Onsager's bound for Zr²³⁺

In atomic units and in the continuum, 17 electrons around a fixed charge 40 have H = Σ (pᵢ²/2 − 40/rᵢ) + Σ 1/rᵢⱼ, with 136 pairs. Bound the lowest energy E.

Final and intermediate bounds are rounded outwards (lower ones down, upper ones up), with their coefficients rounded in the safe direction. Gaps and percentages come from the printed numbers.

1. Bare shells. The repulsion is positive and can be dropped. The levels −800/n², with 2n² places each, fill as 2, 8, 7, so E ≥ −800·(2 + 8/4 + 7/9) = −34400/9 ≥ −3823.

2. Screened shells. Let v = δ/(e^(δr) − 1). Lowering the centrifugal 1/r² to v² + δv makes −40v solvable (Eckart), with levels −(40/n − nδ/2)²/2 for all ℓ < n. Once n²δ ≥ 80 a level counts as 0, which is higher. Their filled sum is at least
S = −(40 − δ/2)² − 4(20 − δ)² − (7/2)(40/3 − 3δ/2)² = −34400/9 + 340δ − 97δ²/8.
A cloud with potential Q(1/r − v) turns p²/2 − 40/r into Q/40 of the screened operator plus 1 − Q/40 of the bare one, and each is filled separately.

3. Onsager's inequality. The kernel (1 − e^(−μr))/r < 1/r is positive definite, and completing its square about a potential u(r)/r with u(0) = 0 gives Σ 1/rᵢⱼ ≥ Σ u(rᵢ)/rᵢ − ½∫(u′² + u″²/μ²)dr − 17μ/2. For u = Q(1 − rv) the integral term is Q²(δ + δ³/(5μ²))(15 − π²)/36, and (15 − π²)/36 < 1/7. The best μ/δ is near (4Q²/595)^(1/3). Here and below, the rows show the best Q from a scan of integers, and a few others.
Q = 8, μ = 0.75δ: E ≥ (1/5)S − (4/5)·3823 − (64/7 + 64/(35·0.75²) + 17·0.75/2)δ ≥ −3823 + 49.23δ − 2.425δ², at least −3574 for δ = 10.
Q = 12, μ = 0.99δ: E ≥ (3/10)S − (7/10)·3823 − (144/7 + 144/(35·0.99²) + 17·0.99/2)δ ≥ −3823 + 68.81δ − 3.638δ², at least −3498 for δ = 9.5.
Q = 17, μ = 1.2δ: E ≥ (17/40)S − (23/40)·3823 − (289/7 + 289/(35·1.2²) + 17·1.2/2)δ ≥ −3823 + 87.28δ − 5.154δ², at least −3454 for δ = 8.5.
Q = 19, μ = 1.3δ: E ≥ (19/40)S − (21/40)·3823 − (361/7 + 361/(35·1.3²) + 17·1.3/2)δ ≥ −3823 + 92.77δ − 5.760δ², at least −3450 for δ = 8.1.

4. A trial state. For this bound, take the filling 1s² 2p⁶ 2s² 3d⁷, which needn't be the atom's own. Average over determinants and drop exchange. By Newton's theorem each pair repels by at most ⟨1/r⟩ of its later member, so each subshell sees a point charge Z* and can be hydrogenic. Within a nodeless one there is a further factor 1 − C(4n, 2n)/16ⁿ, at most 5/8 for 1s, 0.73 for 2p and 0.78 for 3d. Some combination of hydrogenic 1s and 2s is orthogonal to the 1s already chosen, and serves as 2s with energy at most −Z*²/8.
1s²: Z* = 40 − 5/16 = 39.6875, energy −2·39.6875²/2 ≤ −1575
2p⁶: Z* = 40 − 2 − 2.5·0.73 = 36.175, energy −6·36.175²/8 ≤ −981
2s²: Z* = 40 − 8 − 0.5 = 31.5, energy −2·31.5²/8 ≤ −248
3d⁷: Z* = 40 − 10 − 3·0.78 = 27.66, energy −7·27.66²/18 ≤ −297
The sum gives E ≤ −3101.

Result: −3450 ≤ E ≤ −3101. Relative to the trial state's total binding, 3101, the gaps are 23.3% (no repulsion) and 11.3% (Onsager). Screening with Q = 19 closes 51.7% of the first gap.

Uncertified slack: at Q = 19 and δ = 8.1 the true one-particle levels are 1s² −726.9, 2s² −138.3, 2p⁶ −135.9, 3s² −43.8, 3p⁵ −42.1. They sum to about −2844, against (19/40)S − (21/40)·3823 ≈ −2892, so step 2 loses 48. A numerical mean field with exchange gives −3208, which is 107 below the trial bound. That leaves 194 of the gap 349 to Onsager's step and that estimate's own error.

Second case. Onsager's bound for Sm⁴⁵⁺. 17 electrons around a fixed charge 62 have H = Σ (pᵢ²/2 − 62/rᵢ) + Σ 1/rᵢⱼ, with 136 pairs.

1. Bare shells. The levels −1922/n², with 2n² places each, fill as 2, 8, 7, so E ≥ −1922·(2 + 8/4 + 7/9) = −82646/9 ≥ −9183.

2. Screened shells. Their filled sum is at least
S = −(62 − δ/2)² − 4(31 − δ)² − (7/2)(62/3 − 3δ/2)² = −82646/9 + 527δ − 97δ²/8.

3. Onsager's inequality. The kernel (1 − e^(−μr))/r < 1/r is positive definite, and completing its square about a potential u(r)/r with u(0) = 0 gives Σ 1/rᵢⱼ ≥ Σ u(rᵢ)/rᵢ − ½∫(u′² + u″²/μ²)dr − 17μ/2. The best μ/δ is near (4Q²/595)^(1/3).
Q = 8, μ = 0.75δ: E ≥ (4/31)S − (27/31)·9183 − (64/7 + 64/(35·0.75²) + 17·0.75/2)δ ≥ −9183 + 49.23δ − 1.565δ², at least −8796 for δ = 16.
Q = 12, μ = 0.99δ: E ≥ (6/31)S − (25/31)·9183 − (144/7 + 144/(35·0.99²) + 17·0.99/2)δ ≥ −9183 + 68.81δ − 2.347δ², at least −8679 for δ = 15.
Q = 17, μ = 1.2δ: E ≥ (17/62)S − (45/62)·9183 − (289/7 + 289/(35·1.2²) + 17·1.2/2)δ ≥ −9183 + 87.28δ − 3.325δ², at least −8611 for δ = 13.
Q = 19, μ = 1.3δ: E ≥ (19/62)S − (43/62)·9183 − (361/7 + 361/(35·1.3²) + 17·1.3/2)δ ≥ −9183 + 92.77δ − 3.716δ², at least −8605 for δ = 12.

4. A trial state.
1s²: Z* = 62 − 5/16 = 61.6875, energy −2·61.6875²/2 ≤ −3805
2p⁶: Z* = 62 − 2 − 2.5·0.73 = 58.175, energy −6·58.175²/8 ≤ −2538
2s²: Z* = 62 − 8 − 0.5 = 53.5, energy −2·53.5²/8 ≤ −715
3d⁷: Z* = 62 − 10 − 3·0.78 = 49.66, energy −7·49.66²/18 ≤ −959
The sum gives E ≤ −8017.

Result: −8605 ≤ E ≤ −8017. Relative to the trial state's total binding, 8017, the gaps are 14.5% (no repulsion) and 7.3% (Onsager). Screening with Q = 19 closes 49.6% of the first gap.

Uncertified slack: at Q = 19 and δ = 12 the true one-particle levels are 1s² −1813.5, 2s² −388.1, 2p⁶ −384.6, 3s² −144.3, 3p⁵ −141.7. They sum to about −7708, against (19/62)S − (43/62)·9183 ≈ −7780, so step 2 loses 72. A numerical mean field with exchange gives −8204, which is 187 below the trial bound. That leaves 329 of the gap 588 to Onsager's step and that estimate's own error.

Rescaling step 1 shows that a state with kinetic energy T has a nuclear attraction of at most 2√(9183T). In the state of energy E, T = −E ≥ 8017 by the virial theorem, and the repulsion is the attraction less 2T. That falls with T here, so ⟨Σ 1/rᵢⱼ⟩ ≤ 2√(9183·8017) − 2·8017 ≤ 1130.

Third case. Onsager's bound for Pt⁶¹⁺. 17 electrons around a fixed charge 78 have H = Σ (pᵢ²/2 − 78/rᵢ) + Σ 1/rᵢⱼ, with 136 pairs.

1. Bare shells. The levels −3042/n², with 2n² places each, fill as 2, 8, 7, so E ≥ −3042·(2 + 8/4 + 7/9) = −14534.

2. Screened shells. Their filled sum is at least
S = −(78 − δ/2)² − 4(39 − δ)² − (7/2)(26 − 3δ/2)² = −14534 + 663δ − 97δ²/8.

3. Onsager's inequality. The kernel (1 − e^(−μr))/r < 1/r is positive definite, and completing its square about a potential u(r)/r with u(0) = 0 gives Σ 1/rᵢⱼ ≥ Σ u(rᵢ)/rᵢ − ½∫(u′² + u″²/μ²)dr − 17μ/2. The best μ/δ is near (4Q²/595)^(1/3).
Q = 8, μ = 0.75δ: E ≥ (4/39)S − (35/39)·14534 − (64/7 + 64/(35·0.75²) + 17·0.75/2)δ ≥ −14534 + 49.23δ − 1.244δ², at least −14047 for δ = 20.
Q = 12, μ = 0.99δ: E ≥ (2/13)S − (11/13)·14534 − (144/7 + 144/(35·0.99²) + 17·0.99/2)δ ≥ −14534 + 68.81δ − 1.866δ², at least −13901 for δ = 18.
Q = 17, μ = 1.2δ: E ≥ (17/78)S − (61/78)·14534 − (289/7 + 289/(35·1.2²) + 17·1.2/2)δ ≥ −14534 + 87.28δ − 2.643δ², at least −13815 for δ = 17.
Q = 19, μ = 1.3δ: E ≥ (19/78)S − (59/78)·14534 − (361/7 + 361/(35·1.3²) + 17·1.3/2)δ ≥ −14534 + 92.77δ − 2.954δ², at least −13806 for δ = 16.

4. A trial state.
1s²: Z* = 78 − 5/16 = 77.6875, energy −2·77.6875²/2 ≤ −6035
2p⁶: Z* = 78 − 2 − 2.5·0.73 = 74.175, energy −6·74.175²/8 ≤ −4126
2s²: Z* = 78 − 8 − 0.5 = 69.5, energy −2·69.5²/8 ≤ −1207
3d⁷: Z* = 78 − 10 − 3·0.78 = 65.66, energy −7·65.66²/18 ≤ −1676
The sum gives E ≤ −13044.

Result: −13806 ≤ E ≤ −13044. Relative to the trial state's total binding, 13044, the gaps are 11.4% (no repulsion) and 5.8% (Onsager). Screening with Q = 19 closes 48.9% of the first gap.

Uncertified slack: at Q = 19 and δ = 16 the true one-particle levels are 1s² −2897.8, 2s² −638.8, 2p⁶ −634.0, 3s² −248.0, 3p⁵ −244.4. They sum to about −12595, against (19/78)S − (59/78)·14534 ≈ −12706, so step 2 loses 111. A numerical mean field with exchange gives −13290, which is 246 below the trial bound. That leaves 405 of the gap 762 to Onsager's step and that estimate's own error.